A Delsarte–Yudin test of an extended cyclic code of length 14 and dimension 7 over GF(3) as a ground state of −r on S²⁷

N = 2187 classical particles lie on the unit sphere in ℝ²⁸, and r is the chord between two. The energy E sums −r over all 2390391 pairs, and E₀ is its minimum. The candidate is the sequences of length 13 over GF(3) that obey the linear recurrence with characteristic polynomial z⁷ + z⁵ + z⁴ + 2z³ + 2z² + 2, each followed by its sum, with each symbol replaced by a vertex of an equilateral triangle centred at 0 and the whole vector normalized.

Bounds are rounded outwards (lower ones down, upper ones up). Unlike other decimals, differences from a bound (also as percentages) use its printed value, and shares of the slack are rounded so that they add up.

Words that differ in w places have the inner product 1 − (3/28)w. The code is linear, and listing it gives each word's partners as 182 at w = 6, 156 at w = 7, 364 at w = 8, 364 at w = 9, 546 at w = 10, 364 at w = 11, 182 at w = 12, 28 at w = 14.

With t = x·y = 1 − r²/2, a pair has f(t) = −(2 − 2t)^(1/2). The zonal polynomials of S²⁷ are P₁ = t, P₂ = (28t² − 1)/27, P₃ = (10t³ − t)/9, P₄ = (320t⁴ − 60t² + 1)/261, P₅ = (1088t⁵ − 320t³ + 15t)/783, P₆ = (13056t⁶ − 5440t⁴ + 480t² − 5)/8091, … Decimals are calculated from unrounded values, and then rounded.
t | partners n | f | P₂ | P₃ | P₄ | P₅
−1/2 | 28 | −1.7320508 | 2/9 | −1/12 | 2/87 | −1/522
−2/7 | 182 | −1.6035675 | 1/21 | 2/343 | −471/69629 | 2066/1462209
−5/28 | 364 | −1.5352989 | −1/252 | 445/32928 | −941/417774 | −0.0013461
−1/14 | 546 | −1.4638501 | −2/63 | 31/4116 | 562/208887 | −0.0012220
1/28 | 364 | −1.3887301 | −1/28 | −43/10976 | 17/4802 | 179/268912
1/7 | 364 | −1.3093073 | −1/63 | −13/1029 | −73/208887 | 7141/4386627
1/4 | 156 | −1.2247449 | 1/36 | −1/96 | −1/174 | −1/4176
5/14 | 182 | −1.1338934 | 2/21 | 15/1372 | −386/69629 | −0.0037016
So E/N = ½ Σ n f = −1538.986. The candidate's structure factors S_k = 1 + Σ n P_k are S₁ = 0, S₂ = 0, S₃ = 1215/392, S₄ = 3159/9947, S₅ = 47385/278516, S₆ = 1.0309, so it's a 2-design. Any configuration's S_k are sums of squares, and for h = Σ c_k P_k,
2E/N = 2187c₀ − h(1) + Σ n (f − h) + Σ_(k≥1) c_k S_k.
A bound needs h ≤ f and c₁, c₂, … ≥ 0.

In an ideal 5-design, the 2186 partners would have Σt = −1, Σt² = 2159/28, Σt³ = −1, Σt⁴ = 1907/280, Σt⁵ = −1. Gauss quadrature puts them at the roots of 17530t³ + 3780t² − 1501t − 126, that is at −0.3884, −0.0748, 0.2475, with weights 184.61, 1317.82, 683.57. Let h touch f nearby. The divided differences of f at −1/3, −1/3, 0, 0, 1/3, 1/3 are
order 0: −1.6329932, −1.6329932, −1.4142136, −1.4142136, −1.1547005, −1.1547005
order 1: 0.61237244, 0.6563388, 0.70710678, 0.77853907, 0.8660254
order 2: 0.13189909, 0.15230395, 0.21429687, 0.262459
order 3: 0.06121458, 0.092989386, 0.14448637
order 4: 0.04766221, 0.077245474
order 5: 0.044374897
Newton's products expand as
t + 1/3 = 1/3 + P₁
(t + 1/3)² = 37/252 + (2/3) P₁ + (27/28) P₂
(t + 1/3)²t = 1/42 + (19/90) P₁ + (9/14) P₂ + (9/10) P₃
(t + 1/3)²t² = 19/2520 + (1/15) P₁ + (129/448) P₂ + (3/5) P₃ + (261/320) P₄
(t + 1/3)²t²(t − 1/3) = −1/7560 + (13/2880) P₁ + (11/448) P₂ + (14/85) P₃ + (87/320) P₄ + (783/1088) P₅
So h = −1.4076919 + 0.71660602 P₁ + 0.18135436 P₂ + 0.090999254 P₃ + 0.050938915 P₄ + 0.031935243 P₅. The slack f − h = (t + 1/3)²t²(t − 1/3)² f⁽⁶⁾(ξ)/720 is nonnegative, like every derivative of f. Hence E₀/N ≥ (2187c₀ − h(1))/2 ≈ (2187 × (−1.4076919) − (−0.33585811))/2, and
−1539.144 ≤ E₀/N ≤ −1538.986.

These bounds differ by 0.158, which is 41% of the 0.387 saved over random positions. Of the slack, 1.0% comes from t = −1/2, 0.1% from t = −2/7, 0.7% from t = −5/28, 0.3% from t = −1/14, 0.1% from t = 1/28, 0.7% from t = 1/7, 0.3% from t = 1/4, 0.1% from t = 5/14, 89.8% from S₃, 5.2% from S₄ and 1.7% from S₅.

Lower degrees give −1546.1 (degree 1, contacts at −0.0005), −1541.4 (degree 2, contacts at −1, 0.035), −1539.25 (degree 3, contacts at −0.194, 0.182) and −1539.18 (degree 4, contacts at −1, −0.162, 0.205).